A donor with three different masses

The masses along x, y and z are 1, 4 and 10. In effective atomic units H = ½p_x² + 0.125p_y² + 0.05p_z² − 1/r. Enclose E, the second level with even parity under x → −x, odd parity under y → −y and even parity under z → −z, in the 3D continuum.

Bounds are rounded outwards (lower ones down, upper ones up). Gaps and percentages come from the printed numbers.

Lowering every inverse mass to 0.1 leaves a Coulomb level with n = 3, so E ≥ −1/(2·0.1·3²) ≥ −0.5556.

To prove E ≥ ε, show that H − ε has at most one negative eigenvalue. For a share t of the kinetic energy, write H − ε = [t(p² + λ²)/2 − 1/r] + W. The bracket is diagonal in the Sturmians, which are Coulomb functions with the common exponent λ and ⟨1/r⟩ = 1. Its entries are tλn − 1, with n = radial nodes + ℓ + 1, so only the first few are negative. W is a sum of squares ‖Xψ‖². Projecting each Xψ on a few Sturmians can only lower it, and leaves a finite matrix (Bazley–Fox).

Take t = 0.1, λ = 2.35 and ε = −0.2762, so that W = 0.45p_x² + 0.075p_y² + 0.000075. Drop the last term, which is positive. Let c₁ to c₈ be ψ's coefficients on (nℓ, abs(m)) = (2p, 1), (3p, 1), (4p, 1), (4f, 3), (4f, 1), (5p, 1), (5f, 3), (5f, 1). The bracket is nonnegative on all others, and on these it gives
  −0.53c₁² − 0.295c₂² − 0.06c₃² − 0.06c₄² − 0.06c₅² + 0.175c₆² + 0.175c₇² + 0.175c₈².
Projected on n ≤ 4, the term in p_x² adds
  0.4029(c₁ + (3/8)c₂ − (√10/10)c₃ − (3/2)c₄ + (√15/10)c₅ − (3√5/40)c₆ − (3√2/8)c₇ + (√30/40)c₈)²
  + 0.3966(c₂ − (√5/5)c₆ − √2 c₇ + (√30/15)c₈)².
The term in p_y² adds
  0.2070(c₁ + (33/74)c₂ − (8√10/185)c₃ + (18/37)c₄ + 0.3768c₅ − (6√5/185)c₆ + (9√2/74)c₇ + (9√30/370)c₈)²
  + 0.2358(c₂ + (7√10/55)c₃ − (1/33)c₄ − (√15/165)c₅ − (4√5/55)c₆ + (3√2/11)c₇ + (3√30/55)c₈)²
  + 0.2019(c₃ − (√10/42)c₄ − (√6/42)c₅ + (√2/2)c₆ − (2√5/21)c₇ − (2√3/21)c₈)²
  + 0.1007(c₄ + (√2/4)c₇)²
  + 0.1007(c₅ + (√2/4)c₈)²
  + 0.08813(c₆)²
  + 0.08813(c₇)²
  + 0.08813(c₈)².
The sum has the diagonal 0.0799, 0.435, 0.224, 0.998, 0.131, 0.462, 1.23, 0.366. Eliminating c₈ down to c₁ gives the pivots 0.366, 1.13, 0.400, 0.117, 0.631, 0.137, −0.012, 0.312. With only one negative pivot, E ≥ −0.2762.

Now every square is projected on n ≤ N + 1 and ℓ ≤ max ℓ + 1. The upper bound is Rayleigh–Ritz's on n ≤ N, with its own λ, and both are checked in interval arithmetic.
N | max ℓ | functions | λ | t | lower | upper | gap/binding | seconds, given λ
3 | 2 | 2 | 2.3 | 0.099 | −0.276 | −0.150 | 0.64 | 0.05
4 | 3 | 5 | 2.2 | 0.099 | −0.242 | −0.161 | 0.41 | 0.05
6 | 5 | 14 | 2.2 | 0.086 | −0.209 | −0.1876 | 0.11 | 0.05
8 | 7 | 30 | 2.2 | 0.082 | −0.1999 | −0.1941 | 0.029 | 0.07
11 | 10 | 70 | 2.2 | 0.081 | −0.19769 | −0.19699 | 0.0035 | 0.09
15 | 11 | 154 | 2.5 | 0.063 | −0.197409 | −0.197299 | 5.6e-4 | 0.1
21 | 13 | 336 | 3 | 0.043 | −0.197366 | −0.197345 | 1.1e-4 | 0.4
29 | 16 | 672 | 3 | 0.043 | −0.1973577 | −0.1973537 | 2.0e-5 | 1
The binding energy obeys 0.1973537 ≤ −E ≤ 0.1973577, and relative gaps use its lower end. The earlier lower bounds fall short of the best upper one by 182% (heaviest mass) and 40% (the worked projection).

At N = 15 and ε = −0.197409, W = 0.4685p_x² + 0.0935p_y² + 0.0185p_z² + 0.000534. Without the term in p_x², the bound is −0.36; without p_y², the bound is −0.42; without p_z², the bound is −0.221.

Keeping only the lowest angular momenta, at N = 15 and the same λ, with t searched afresh:
max ℓ | its weight in ψ at N = 29 (uncertified) | lower | upper
1 | 0.8379 | −0.271 | −0.150
3 | 0.1301 | −0.219 | −0.183
5 | 0.0257 | −0.2014 | −0.1936
7 | 0.0051 | −0.19815 | −0.19646
9 | 0.0010 | −0.19753 | −0.19714

The best Ritz function's moments (uncertified) are ⟨1/r⟩ ≈ 0.395, ⟨x²⟩ ≈ 4.42, ⟨y²⟩ ≈ 6.76, ⟨z²⟩ ≈ 2.54, ⟨p_x²⟩ ≈ 0.100, ⟨p_y²⟩ ≈ 0.827 and ⟨p_z²⟩ ≈ 0.878.

Other levels, bounded the same way:
sector | level | lower | upper | level − E ≥ | ≤
even in x, even in y, even in z | 1 | −1.50920 | −1.50889 | −1.31185 | −1.31153
even in x, even in y, odd in z | 1 | −0.56261 | −0.56256 | −0.36526 | −0.36520
even in x, odd in y, odd in z | 1 | −0.23835 | −0.23833 | −0.04100 | −0.04097
even in x, odd in y, even in z | 1 | −0.41203 | −0.41198 | −0.21468 | −0.21462

Varying the mass along z:
mass along z | binding at least | at most
3 | 0.15548 | 0.15550
7 | 0.18295 | 0.18297
10 | 0.19735 | 0.19736
14 | 0.21330 | 0.21339